Magnetization steps of spins 1 on a 12-site fragment of the simple cubic lattice

All 12 sites have spin s = 1. H = Σ J Sᵢ·Sⱼ over 17 bonds:
J = 1 on 1–2, 1–6, 2–3, 2–7, 3–9, 4–5, 4–6, 5–7, 5–10, 6–7, 6–8, 6–11, 7–9, 7–12, 8–9, 10–12, 11–12
Bound the lowest energy E(S) of each total spin. With M the total Sᶻ, which M are provably the ground state's in H − hM?

Bounds on E(S) are rounded outwards (lower ones down, upper ones up), and the largest ε is rounded up. Gaps, steps and percentages come from the printed numbers.

The polarized state has E(12) = 17×1 = 17. A magnon Σ uᵢS⁻ᵢ lowers this by ε if εuᵢ = Σⱼ J sⱼ(uᵢ − uⱼ). Here Σⱼ J sⱼ is 2 on {1,3,4,8,10,11}, 3 on {2,5,9,12} and 5 on {6,7}, which leads to ε(ε − 2)(ε² − 5ε + 3)(ε² − 5ε + 5)²(ε⁴ − 17ε³ + 99ε² − 228ε + 168) = 0. The largest ε is the top root of ε⁴ − 17ε³ + 99ε² − 228ε + 168, just under 7.1842. With each spin split into 2s spins 1/2, magnons are bosons whose hard cores and SᶻSᶻ repulsion (J > 0) only raise the energy, so E(12 − k) ≥ 17 − 7.1842k, and ε is the saturation field.

For S = 4, split H − 2M into solvable pieces, whose minima add up to a lower bound. S(A) sums the spins on the sites A, and a ⊗ b → c gives the sizes of two spins and of their sum. M′ is a piece's own M:
  0.5 S₁·S₂ − 0.5M′ is least at 1 ⊗ 1 → 0: 0.5×(−2) − 0.5×0 = −1; likewise S₄·S₅, S₈·S₉ and S₁₁·S₁₂
  0.4 S₂·S(1,3) − 0.7M′ is least at 1 ⊗ 2 → 1: 0.4×(−3) − 0.7×1 = −1.9; likewise S₅·S(4,10), S₉·S(3,8) and S₁₂·S(10,11)
  0.3 S₆·S(1,8) − 0.6M′ is least at 1 ⊗ 2 → 1: 0.3×(−3) − 0.6×1 = −1.5; likewise S₆·S(4,11)
  0.6 S₆·S(1,4,7,8,11) is least at 1 ⊗ 5 → 4: 0.6×(−6) = −3.6
  0.3 S₇·S(2,5,9,12) is least at 1 ⊗ 4 → 3: 0.3×(−5) = −1.5
  0.1 S(1,7)·S(2,6) − 0.2M′ is least at 2 ⊗ 2 → 1: 0.1×(−5) − 0.2×1 = −0.7; likewise S(4,7)·S(5,6), S(6,9)·S(7,8) and S(6,12)·S(7,11)
  0.6 S(2,9)·S(3,7) − 0.6M′ is least at 2 ⊗ 2 → 0: 0.6×(−6) − 0.6×0 = −3.6; likewise S(5,12)·S(7,10)
Bonds in several pieces get their full J: 0.5 + 0.4 + 0.1 = 1 on 1–2; 0.6 + 0.3 + 0.1 = 1 on 1–6, 2–7; 0.6 + 0.4 = 1 on 2–3; 0.6 + 4×0.1 = 1 on 6–7 (and bonds equivalent by symmetry). The pieces' fields total 0.7 + 0.6 + 0.5 + 0.2 = 2 on 1, 2, 4, 5, 8, 9, 11, 12; 2×0.7 + 0.6 = 2 on 3, 10; 2×0.6 + 4×0.2 = 2 on 6, 7. The sum is −4×1 − 4×1.9 − 2×1.5 − 3.6 − 1.5 − 4×0.7 − 2×3.6 = −29.7, so at M = S, E(S) ≥ −29.7 + 2S.

A moment bound minimizes ⟨H⟩ requiring only ⟨O†O⟩ ≥ 0 for spin polynomials O of a given degree (at degree 3, scalars and vectors on connected sites), and that S² acts as S(S+1) in the moments used. From degree 2 it also uses two facts about a sector's lowest state: ⟨[H, Sᵢ·Sⱼ×Sₖ]⟩ = 0, and ⟨[O, [H, O]]⟩ ≥ 0 for O = Σ c Sᵢ·Sⱼ. At S = 4 the sizes are 19 (<0.1 s), 441 (0.5 s) and 1570 (3 s) moments. Certified bounds on E(S), with the pieces retuned for each S:
S | multiplets | magnons ≥ | pieces ≥ | degree 1 ≥ | degree 2 ≥ | degree 3 ≥ | trial ≤
11 | 11 | 9.815 | 9.750 | −7.025 | 9.723 | 9.815 | 9.816
10 | 66 | 2.631 | 2.800 | −12.052 | 3.529 | 3.723 | 3.732
9 | 274 | −4.553 | −3.096 | −16.521 | −1.644 | −1.375 | −1.342
8 | 869 | −11.737 | −8.346 | −20.469 | −6.050 | −5.736 | −5.672
7 | 2211 | −18.921 | −12.781 | −23.924 | −9.842 | −9.524 | −9.445
6 | 4642 | −26.106 | −16.250 | −26.907 | −13.090 | −12.790 | −12.704
5 | 8162 | −33.290 | −19.143 | −29.434 | −15.830 | −15.563 | −15.477
4 | 12,078 | −40.474 | −21.632 | −31.520 | −18.087 | −17.866 | −17.786
3 | 14,938 | −47.658 | −22.000 | −33.177 | −19.873 | −19.711 | −19.645
2 | 15,026 | −54.842 | −22.000 | −33.295 | −21.145 | −21.074 | −21.060
1 | 11,298 | −62.027 | −22.000 | −31.300 | −19.986 | −19.834 | −19.763
0 | 4213 | −69.211 | −22.000 | −28.419 | −18.732 | −18.503 | −18.415

Relative to the spectrum's width, about 17 + 21.06 = 38.06, the worst gaps to the trial energies are 133% for magnons (at S = 0), 10% for pieces (at S = 4), 44% for degree 1 (at S = 11), 1.0% for degree 2 (at S = 7) and 0.23% for degree 3 (at S = 0).

M = S is lowest wherever its trial energy − hS is below the lower bound − hS′ of every other spin S′. That proves these steps below saturation:
  M = 2 between h = 0 and −19.711 + 21.06 = 1.349
  M = 3 between h = −19.645 + 21.074 = 1.429 and −17.866 + 19.645 = 1.779
  M = 4 between h = −17.786 + 19.711 = 1.925 and −15.563 + 17.786 = 2.223
  M = 5 between h = −15.477 + 17.866 = 2.389 and −12.79 + 15.477 = 2.687
  M = 6 between h = −12.704 + 15.563 = 2.859 and −9.524 + 12.704 = 3.18
  M = 7 between h = −9.445 + 12.79 = 3.345 and −5.736 + 9.445 = 3.709
  M = 8 between h = −5.672 + 9.524 = 3.852 and −1.375 + 5.672 = 4.297
  M = 9 between h = −1.342 + 5.736 = 4.394 and 3.723 + 1.342 = 5.065
  M = 10 between h = 3.732 + 1.375 = 5.107 and 9.815 − 3.732 = 6.083
  M = 11 between h = 9.816 − 3.723 = 6.093 and 17 − 9.816 = 7.184
The widest of these, at 1/6 of the full M, spans 19% of the saturation field. With the upper and lower bounds swapped, the same test shows that S = 0 and 1 are never lowest at any h ≥ 0. The graph is bipartite, so Lieb–Mattis gives S = 2 at h = 0 without any numerics.